Is the CCSD density matrix that of any state? H₃NNH₂⁺ with N1–N2 at 1.7 Å, (8e, 8o)

The model geometry is Cs, with these bond lengths in Å: N1–N2 1.42; N1–H1, N1–H2 1.02; N2–H3, N2–H4 1.03; N2–H5 1.03. Angles: H5–N2–N1 117°, H3–N2–N1 109°, H1–N1–N2 110°. Dihedrals: H5–N2–N1–H1 −62°, H3–N2–N1–H1 61°, H4–N2–N1–H1 175°. From there N1–N2 is set to 1.7 Å, the pieces moving rigidly. H is the Coulomb Hamiltonian of 8 electrons in the 8 natural orbitals of a ¹A′ CASSCF/cc-pVDZ solution, with 5 inner orbitals (4 a′, 1 a″) kept full. This finite model is defined by its integrals in double precision, and its lower bounds say nothing about the continuum.

Orbitals (Cs labels; main atomic weights):
1 (a′): σ(N–H); N2 2s 57%, H3/H4/H5 1s 34%
2 (a′): σ(N2–H5); N2 2p 65%, H5 1s 23%
3 (a″): σ(N2–H3, N2–H4); N2 2p 66%, H3/H4 1s 33%
4 (a′): σ(N1–N2); N2 2p 53%, N1 2p 38%
5 (a′): σ*(N1–N2); N1 2p 52%, N2 2p 29%
6 (a″): σ*(N2–H3, N2–H4); H3/H4 1s 59%, N2 2p 29%, non-valence 12%
7 (a′): σ*(N2–H5); H5 1s 41%, N2 2p 29%, non-valence 11%
8 (a′): σ*(N–H); H3/H4 1s 39%, N2 2s 26%, non-valence 10%

The determinant Φ with occupations |22220000⟩ lies at −111.5026 hartree. E is H's lowest singlet eigenvalue, in millihartree (mEh) from there, and −E will be called the correlation energy. Which positivity conditions do the CCSD moments break, and does that take the CCSD energy below E?

Energy bounds are rounded outwards (lower ones down, upper ones up), and the Hartree–Fock, MP2, CCSD and CCSD(T) energies towards E. The bounds' gaps, and the percentages that follow, come from the printed numbers.

⟨H⟩ is linear in the one- and two-electron density matrices (the moments), so its minimum under conditions that every state obeys is a lower bound, here certified in interval arithmetic. The minimizing moments are called the optimum. With annihilators a, occupations n = a†a and their total N, ⟨B†B⟩ ≥ 0 for any linear combination B of monomials aa (D), a†a† (Q) or a†a (G). For aaa (T1) or a†aa (T2), the three-electron terms cancel in ⟨B†B + BB†⟩ ≥ 0. The moments are spin-invariant, and obey the sum rules ⟨X(N − 8)⟩ = ⟨XS_z⟩ = 0 for X = 1 or a†a.

Full CI (924 ¹A′ functions) gives a state Ψ with the leading weights |22220000⟩ 0.942, |22202000⟩ 0.022, |22020200⟩ 0.0042, |20220020⟩ 0.0041, |12120101⟩ 0.0041, |11220011⟩ 0.0040. Ψ proves E ≤ −123.575 and is numerically exact, so a lower bound's gap to that is its own slack. MP2, CCSD (iterated from the CISD amplitudes) and CCSD(T) are floating-point values for the same H, on the restricted Hartree–Fock solution that Φ relaxes to. Its HOMO–LUMO gap is 0.94 hartree. In mEh from Φ, it lies at −0.178, MP2 at −105.905, CCSD at −122.777 and CCSD(T) at −123.079.

The CCSD moments are symmetrized matrix elements between its left (Λ) and right states. They obey the sum rules and give its energy, but since the two states differ, squares need not be positive. Like the optima, they are uncertified. In this selection, n with no arrow counts both spins, and S is an orbital's spin.
rounded mean of | Ψ | CCSD | DQG+T1+T2 | DQG
n₁ | 1.984 | 1.984 | 1.984 | 1.977
n₂ | 1.976 | 1.976 | 1.976 | 1.973
n₃ | 1.976 | 1.976 | 1.975 | 1.972
n₄ | 1.945 | 1.946 | 1.945 | 1.941
n₅ | 0.054 | 0.053 | 0.055 | 0.059
n₆ | 0.023 | 0.023 | 0.024 | 0.027
n₇ | 0.023 | 0.022 | 0.023 | 0.027
n₈ | 0.019 | 0.019 | 0.019 | 0.023
a†₅↑a†₅↓a₄↓a₄↑ | −0.147 | −0.146 | −0.148 | −0.157
a†₆↑a†₆↓a₃↓a₃↑ | −0.067 | −0.066 | −0.067 | −0.070
a†₇↑a†₇↓a₂↓a₂↑ | −0.066 | −0.066 | −0.066 | −0.069
S₃·S₆ | −0.006 | −0.006 | −0.006 | −0.006
S₂·S₇ | −0.006 | −0.006 | −0.006 | −0.006

An eigenvalue is the least value of a condition's mean square over B with coefficients of norm 1. For the CCSD moments:
condition | eigenvalue | its operator B
D | −0.00010 | 0.81 a₅↓a₅↑ − 0.32 a₆↓a₆↑ − 0.31 a₇↓a₇↑ + 0.24 a₈↓a₅↑ − 0.24 a₈↑a₅↓ + …
Q | −0.00009 | 0.81 a†₄↑a†₄↓ − 0.29 a†₃↑a†₃↓ − 0.26 a†₁↑a†₄↓ + 0.26 a†₁↓a†₄↑ − 0.26 a†₂↑a†₂↓ + …
G | −0.00010 | 0.71 a†₄↑a₅↓ − 0.44 a†₃↑a₆↓ − 0.41 a†₂↑a₇↓ − 0.27 a†₁↑a₈↓ − 0.17 a†₁↑a₅↓ + …
T1 | above −10⁻⁵ | –
T2 | −0.00005 | 0.56 n₅↑a₄↑ − 0.35 n₄↓a₄↑ + 0.29 n₅↓a₄↑ + 0.28 a†₅↓a₅↑a₄↓ − 0.19 a†₄↓a₅↓a₅↑ + …

CCSD violates D, for example on orbitals 2 [σ(N2–H5)], 3 [σ(N2–H3, N2–H4)], 6 [σ*(N2–H3, N2–H4)] and 7 [σ*(N2–H5)]. Take B₁ = a₃↑a₂↑ and B₂ = a₇↑a₆↑.
rounded mean of | Ψ | CCSD
B₁†B₁ = n₂↑n₃↑ | 0.976353 | 0.976626
B₂†B₂ = n₆↑n₇↑ | 0.000589 | 0.000376
B₁†B₂ = a†₂↑a†₃↑a₇↑a₆↑ | 0.020007 | 0.019608
In the last column the cross term's size exceeds the Cauchy–Schwarz limit √(0.976626×0.000376) = 0.019163. For B = B₁ − 44B₂, ⟨B†B⟩ = 0.976626 + 1936×0.000376 − 88×0.019608 = −0.020942, against 0.356041 in Ψ.

CCSD violates Q, for example on orbitals 1 [σ(N–H)], 4 [σ(N1–N2)] and 5 [σ*(N1–N2)]. Take B₁ = a†₅↑a†₅↓, B₂ = a†₄↑a†₄↓ and B₃ = a†₁↑a†₁↓.
rounded mean of | Ψ | CCSD
B₁†B₁ = (1−n₅↑)(1−n₅↓) = 1 − n₅↑ − n₅↓ + n₅↑n₅↓ | 0.96846 | 0.96905
B₂†B₂ = (1−n₄↑)(1−n₄↓) = 1 − n₄↑ − n₄↓ + n₄↑n₄↓ | 0.02269 | 0.02216
B₃†B₃ = (1−n₁↑)(1−n₁↓) = 1 − n₁↑ − n₁↓ + n₁↑n₁↓ | 0.00226 | 0.00216
B₁†B₂ = a₅↓a₅↑a†₄↑a†₄↓ = a†₄↑a†₄↓a₅↓a₅↑ | −0.14742 | −0.14632
B₁†B₃ = a₅↓a₅↑a†₁↑a†₁↓ = a†₁↑a†₁↓a₅↓a₅↑ | −0.00918 | −0.00912
B₂†B₃ = a₄↓a₄↑a†₁↑a†₁↓ = a†₁↑a†₁↓a₄↓a₄↑ | 0.00186 | 0.00187
For B = 3B₁ + 20B₂ − 5B₃, the last column gives ⟨B†B⟩ = 9×0.96905 + 400×0.02216 + 25×0.00216 − 120×0.14632 + 30×0.00912 − 200×0.00187 = −0.01935, against 0.06164 in Ψ.

CCSD violates G, for example on orbitals 2 [σ(N2–H5)], 4 [σ(N1–N2)], 5 [σ*(N1–N2)], 7 [σ*(N2–H5)] and 8 [σ*(N–H)]. Take B₁ = a†₇↑a₄↓, B₂ = a†₂↑a₈↓ and B₃ = a†₂↑a₅↓.
rounded mean of | Ψ | CCSD
B₁†B₁ = n₄↓(1−n₇↑) = n₄↓ − n₄↓n₇↑ | 0.962835 | 0.963222
B₂†B₂ = (1−n₂↑)n₈↓ = n₈↓ − n₂↑n₈↓ | 0.002553 | 0.002390
B₃†B₃ = (1−n₂↑)n₅↓ = n₅↓ − n₂↑n₅↓ | 0.001614 | 0.001186
B₁†B₂ = a†₄↓a₇↑a†₂↑a₈↓ = −a†₂↑a†₄↓a₈↓a₇↑ | 0.009826 | 0.009658
B₁†B₃ = a†₄↓a₇↑a†₂↑a₅↓ = a†₂↑a†₄↓a₇↑a₅↓ | 0.032759 | 0.032244
B₂†B₃ = (1 − n₂↑)a†₈↓a₅↓ | −0.000169 | −0.000187
For B = B₁ − 6B₂ − 27B₃, the last column gives ⟨B†B⟩ = 0.963222 + 36×0.002390 + 729×0.001186 − 12×0.009658 − 54×0.032244 − 324×0.000187 = −0.003804, against 0.289695 in Ψ.

The lower bounds L are:
conditions | L | gap over −E | seconds
DQ | −785.407 | 536% | 0.2
DQG | −139.028 | 13% | 0.4
DQG+T1 | −127.829 | 3.4% | 1
DQG+T1+T2 | −123.993 | 0.34% | 6.7
Each comes with an identity ⟨H⟩ − L = a sum of squares, which holds for any moments that obey the sum rules. Split by condition, the certificates found give, in mEh:
certificate | moments | D | Q | G | T1 | T2 | rounding | ⟨H⟩ − L
DQ | Ψ | 322.689 | 339.142 | – | – | – | 0.001 | 661.832
DQ | CCSD | 323.254 | 339.376 | – | – | – | 0.000 | 662.630
DQG | Ψ | 1.140 | 1.408 | 12.904 | – | – | 0.001 | 15.453
DQG | CCSD | 1.121 | 1.341 | 13.789 | – | – | 0.000 | 16.251
DQG+T1 | Ψ | 0.057 | 0.134 | 1.493 | 2.568 | – | 0.002 | 4.254
DQG+T1 | CCSD | 0.011 | 0.030 | 2.421 | 2.590 | – | 0.000 | 5.052
DQG+T1+T2 | Ψ | 0.004 | 0.003 | 0.151 | 0.000 | 0.259 | 0.001 | 0.418
DQG+T1+T2 | CCSD | 0.000 | −0.002 | 0.758 | 0.000 | 0.460 | 0.000 | 1.216

CCSD is at least 0.798 mEh above E (about 0.65% of −E), although no state has its moments. CCSD(T) is at least 0.496 mEh above E (about 0.40% of −E). MP2 is at least 17.670 mEh above E (about 14% of −E).